Heat-bath dynamics of the ferromagnetic Ising chain in a field

Each site of an infinite chain has a spin + or −. A configuration's weight has a factor 4 for each pair of equal neighbours and 3 for each + spin. At rate 1 each site is redrawn given all the others. Bound the generator's gap Δ in equilibrium.

All bounds are rounded outwards (lower ones down, upper ones up). The percentage width comes from the printed bounds, as does the percentage after “at least”, which is rounded down.

Minus the generator is H = Σhᵢ, with projectors hᵢ = 1 − (conditional average over site i). In each context, with a dot for that site, the odds of +:− are
48:1 in +·+
3:1 in +·− −·+
3:16 in −·−

Path coupling gives Δ ≥ κ if a one-site difference between two copies always heals faster, by κ, than it spreads. It spreads to a neighbour at the difference of that neighbour's two flip rates. The worst contexts, one for each net rate:
context | healing rate | spreading rates at offsets −1,1 | net
++·++ | 1 | 45/196, 45/196 | 53/98
++·+− | 1 | 45/196, 45/76 | 166/931
−+·+− | 1 | 45/76, 45/76 | −7/38
So it fails.

On 2 free sites (in parentheses) between fixed ones, the nonzero blocks of H are
+(++,+−,−+,−−)+: [[8,−4,−4,0], [−192,241,0,−49], [−192,0,241,−49], [0,−147,−147,294]]/196, eigenvalues 0, 151/196, 241/196, 2
+(++,+−,−+,−−)− (and 1 more with this spectrum): [[1007,−931,−76,0], [−2793,3724,0,−931], [−3648,0,6784,−3136], [0,−2793,−588,3381]]/3724, characteristic polynomial x(x − 2)(14896x² − 29792x + 12871), eigenvalues 0, 0.631, 1.37, 2
−(++,+−,−+,−−)−: [[38,−19,−19,0], [−57,121,0,−64], [−57,0,121,−64], [0,−12,−12,24]]/76, eigenvalues 0, 31/76, 121/76, 2

On 3 free sites, the slowest blocks of H are
+(+++,++−,+−+,+−−,−++,−+−,−−+,−−−)− (and 1 more with this spectrum): [[1083,−931,−76,0,−76,0,0,0], [−2793,3800,0,−931,0,−76,0,0], [−3648,0,7715,−3136,0,0,−931,0], [0,−2793,−588,4312,0,0,0,−931], [−3648,0,0,0,5510,−931,−931,0], [0,−3648,0,0,−2793,9577,0,−3136], [0,0,−2793,0,−2793,0,8722,−3136], [0,0,0,−2793,0,−588,−588,3969]]/3724, eigenvalues 0, 0.491, 1, 1.32, 1.55, …
−(+++,++−,+−+,+−−,−++,−+−,−−+,−−−)−: [[1938,−931,−76,0,−931,0,0,0], [−2793,4655,0,−931,0,−931,0,0], [−3648,0,9920,−3136,0,0,−3136,0], [0,−2793,−588,6517,0,0,0,−3136], [−2793,0,0,0,4655,−931,−931,0], [0,−2793,0,0,−2793,8722,0,−3136], [0,0,−588,0,−2793,0,6517,−3136], [0,0,0,−588,0,−588,−588,1764]]/3724, eigenvalues 0, 0.294, 1, 1.29, 1.74, …

A short certificate, checked exactly, is M = 0.5{h₁,h₂} + 0.5{h₂,h₃} + {h₁,h₃} + ΣᵢΣ_P aᵢ(P) Pᵢ ≥ 0, where h = ΣP, with one projector P for each context:
context | a₁, a₂, a₃ | 1 − Σa
+·+ | 0.4, 0, 0.36 | 0.24
+·− | 0, 0.35, 0.41 | 0.24
−·+ | 0.42, 0.34, 0 | 0.24
−·− | −0.05, 0.9, −0.09 | 0.24
The anticommutators have total weight 1 at each distance up to 2, as in H², and farther terms commute and have products ≥ 0. So the translates of M add up to at most H² − 0.24H, and Δ ≥ 0.24.

The transfer matrix on +, − is [[12,1], [3,4]]. From x² − 16x + 45 = 0 its top eigenvalue is 8 + √19, with left vector (1, 0.1196) and right (1, 0.3589). Unrounded, these give P(++) = 0.931, P(+−) = 0.028, P(−+) = 0.028, P(−−) = 0.013.

Upper bounds. A test function Σₓe^(ikx)uₓ gives Δ ≤ f/S, its Dirichlet form over its variance, per site. Below, [w] is 1 where the string w occurs and 0 elsewhere. For u = spin at k = 0, f sums probability × rate × |change|² over one direction of each move that contributes: +(−→+)+ 0.01883 × 48/49 × 4; +(−→+)− 0.009012 × 3/4 × 4; −(−→+)+ 0.009012 × 3/4 × 4; −(−→+)− 0.004312 × 3/19 × 4. S is the Fourier sum of the covariances at all distances, and both come from unrounded values. The best few distinct bounds from each length of string, with k the best multiple of π/2 or π/3 for each u:
u | mean | covariance at distance 0, 1, … | k | S | f | Δ ≤
spin | 0.918 | 0.158, 0.0465, 0.0137 | 0 | 0.2898 | 0.1306 | 0.451
[++] | 0.931 | 0.0642, 0.0372, 0.0110 | 0 | 0.1698 | 0.08731 | 0.515
[−−] | 0.0133 | 0.0131, 0.00413, 0.00122 | 0 | 0.024871 | 0.016241 | 0.654
[+++] | 0.904 | 0.0868, 0.0606, 0.0351 | 0 | 0.3074 | 0.1738 | 0.566
[++−] | 0.0270 | 0.0263, −0.000731, −0.000731 | 0 | 0.02277 | 0.01780 | 0.782
[++++] | 0.878 | 0.107, 0.0819, 0.0571, 0.0331 | 0 | 0.479 | 0.288 | 0.602
Optimizing u on 2, 3, 4, 7, 9 sites (2, 4, 8, 64, 256 parameters, 0.5 s) gives Δ ≤ 0.447, 0.4353, 0.4317, 0.43010, 0.43008 at k = 0.

Lower bounds. Let εₘ be the least nonzero level of m consecutive terms with the worst fixed boundary. Terms more than 1 apart commute, so their products are ≥ 0, and ‖h‖ ≤ 1. Squaring the block and adding its translates, as Knabe did, then gives Δ ≥ (mεₘ − 1)/(m − 1). Gosset and Mozgunov's weights j(m + 1 − j) on the terms give (75/77)(ε₈ − 1/15) at m = 8. More flexibly, a semidefinite program makes Σᵢⱼhᵢhⱼ/(m − |i − j|) − γΣhᵢ/m + Y⊗1 − 1⊗Y ≥ 0 on the block, where Y acts on the excited states of m − 1 terms, within each class of strings that they connect. Over all translates Y cancels and only distant products are missing, so H² ≥ γH and Δ ≥ γ.
m | largest matrix | εₘ ≥ | that boundary | Knabe | Gosset–Mozgunov | unknowns in Y | γ | seconds
2 | 4 | 31/76 | −…− | none | none | 4 | 0.0930 | 0.01
3 | 8 | 0.2936 | −…− | none | none | 24 | 0.257 | 0.01
4 | 16 | 0.2780 | −…− | 0.0373 | 0.0928 | 112 | 0.362 | 0.03
5 | 32 | 0.2912 | −…− | 0.114 | 0.162 | 480 | 0.416 | 0.1
6 | 64 | 0.3121 | −…− | 0.174 | 0.212 | 1984 | 0.4271 | 2
7 | 128 | 0.3326 | −…− | 0.221 | 0.249 | 8064 | 0.42928 | 86
8 | 256 | 0.3489 | −…− | 0.255 | 0.274 | – | not run | 0.2

What mattered at m = 6. Each version of that inequality is limited by a worst block state (uncertified), whose products at distance 0, 1, … add up to about the best γ, in units of its energy. With Y = 0 it has 6, 18, 26, 26, 18, 6% of its energy on successive terms, whereas Y forces equal shares.
version | % of its energy in the leading contexts | products by distance | γ
Y = 0 | +·−: 34, −·+: 34, −·−: 19, +·+: 13 | 1.000, −0.859, 0.041, 0.010, 0.002, 0.0002 | 0.193
no products beyond distance 1 | −·−: 39, +·−: 28, −·+: 28, +·+: 5 | 1.000, −0.892 | 0.108
full | +·+: 38, +·−: 28, −·+: 28, −·−: 6 | 1.000, −0.617, 0.030, 0.009, 0.003, 0.002 | 0.4271

So 0.42928 ≤ Δ ≤ 0.43008, a width of 0.19% of the upper bound. The level ε₈ ≤ 0.3490, with 5, 13, 16, 16, 16, 16, 13, 5% of its energy on successive terms, lies at least 18% below Δ: the ends put it inside the bulk gap.